Closed-form bounds for a C₁₂H₁₂ non-Kekulé diradical with one hexagon in the Hubbard model

The molecule is C₁₂H₁₂, with the SMILES [CH2]C=Cc1ccc(C([CH2])=C)cc1. Its 12 carbons, numbered in that order, have one π orbital each, and the 12 bonds are 1–2–…–9, 11–12, 4–12, 7–11 and 8–10. The Hamiltonian is H = −t Σ hᵢⱼ + U Σ nᵢ↑nᵢ↓, where hᵢⱼ = Σσ (c†ᵢσ cⱼσ + h.c.) hops along a bond. Here t = 1 and U = 12, so energies are in units of t.

We bracket E₀, the lowest energy of this finite lattice model with 12 π electrons, from the bond graph and its spectrum. Working figures are rounded, while bounds come from interval arithmetic.

Bounds are rounded outwards (lower ones down, upper ones up), and working figures to the nearest. Gaps and percentages come from the printed bounds, and a percentage after “at least” is rounded down.

The graph is bipartite, with the seven atoms 1, 3, 5, 7, 9, 10 and 12 on one sublattice and five on the other, so by Lieb's theorem the ground state has spin 1. Its adjacency matrix A has two zero eigenvalues, and the others are ±x, where y = x² solves y⁵ − 12y⁴ + 51y³ − 95y² + 78y − 23 = 0. So x = 2.2560, 1.8321, 1.3454, 1 and 0.8624. Dropping the repulsion gives E₀ ≥ −2Σx ≥ −14.592.

At half filling the repulsion equals 6Σ(nᵢ − 1)². Give each atom all of its repulsion and half of each hop. Its d neighbours act as one orbital with hopping √d/2, so that star's lowest energy is 3 − √(9 + d). With three of degree 1, six of degree 2 and three of degree 3, E₀ ≥ −3×0.1623 − 6×0.3167 − 3×0.4642 = −3.7797.

Langer and Mattis's bound splits H − 36 by spin, into two copies of Tσ + 3Σsᵢ(nᵢσ − ½), where Tσ is one spin's hopping and sᵢ = 2nᵢ,−σ − 1 = ±1 is conserved. With s the diagonal matrix of those signs, each is at least −½tr√(A² + 9 − 3(As + sA)). Changing sign on one sublattice reverses only the last term, so by concavity it can be dropped:
E₀ ≥ 36 − tr√(A² + 9) ≈ 36 − 2(3.7536 + 3.5152 + 3.2879 + 3.1623 + 3.1215) − 2×3 = −3.6810, and the certified bound is E₀ ≥ −3.681.

For upper bounds, let the two spins fill the negative levels of −A with opposite staggered potentials ±Δ. At Δ = 5.8, with ω = √(x² + Δ²), each eigenvalue ±x contributes −x²/ω to the hopping energy and Δ/ω to the total staggered moment.

x | eigenvalues | ω | x²/ω | Δ/ω
2.2560 | 2 | 6.2233 | 0.8178 | 0.9320
1.8321 | 2 | 6.0825 | 0.5518 | 0.9536
1.3454 | 2 | 5.9540 | 0.3040 | 0.9741
1.0000 | 2 | 5.8856 | 0.1699 | 0.9855
0.8624 | 2 | 5.8638 | 0.1268 | 0.9891
0.0000 | 2 | 5.8000 | 0.0000 | 1.0000

The hopping energy is −3.9406, and the moment per atom is m = 0.97238. Each atom's double occupancy is (1 − mᵢ²)/4, and uneven moments only lower the total, so this spin-density wave's repulsion is at most 36(1 − m²) ≈ 1.9612, and E₀ ≤ −1.979. A self-consistent unrestricted determinant reaches −1.982, with |n↑ − n↓| = 0.99 (1, 9, 10), 0.97 (2, 3, 5, 6, 11, 12) and 0.96 (4, 7, 8) on the atoms in brackets.

A product of singlets puts the six-electron ground state on the hexagon {4, 5, 6, 7, 11, 12} (at most −1.3998) and the two-electron one on 2–3 and 8–10 (6 − √40 = −0.3246 each), and leaves one electron on each of atoms 1 and 9. The other four bonds average to zero, so E₀ ≤ −2.048.

With the product of singlets, −3.681 ≤ E₀ ≤ −2.048, a gap of 80% of that state's binding energy from separate atoms. A Lanczos vector over 627,264 determinants reaches −2.632, so at least 35% of that gap is on the upper side. Redoing the closed-form constructions at other U gives:

U | E₀ ≥ | ≤ spin-density wave | ≤ product of singlets | gap to the best of these
0.5 | −13.403 | −13.141 | −10.806 | 2.0%
1 | −12.333 | −11.713 | −9.724 | 5.3%
2 | −10.521 | −9.036 | −7.881 | 16%
4 | −7.933 | −5.507 | −5.325 | 44%
8 | −5.104 | −2.931 | −2.992 | 71%
16 | −2.855 | −1.491 | −1.552 | 84%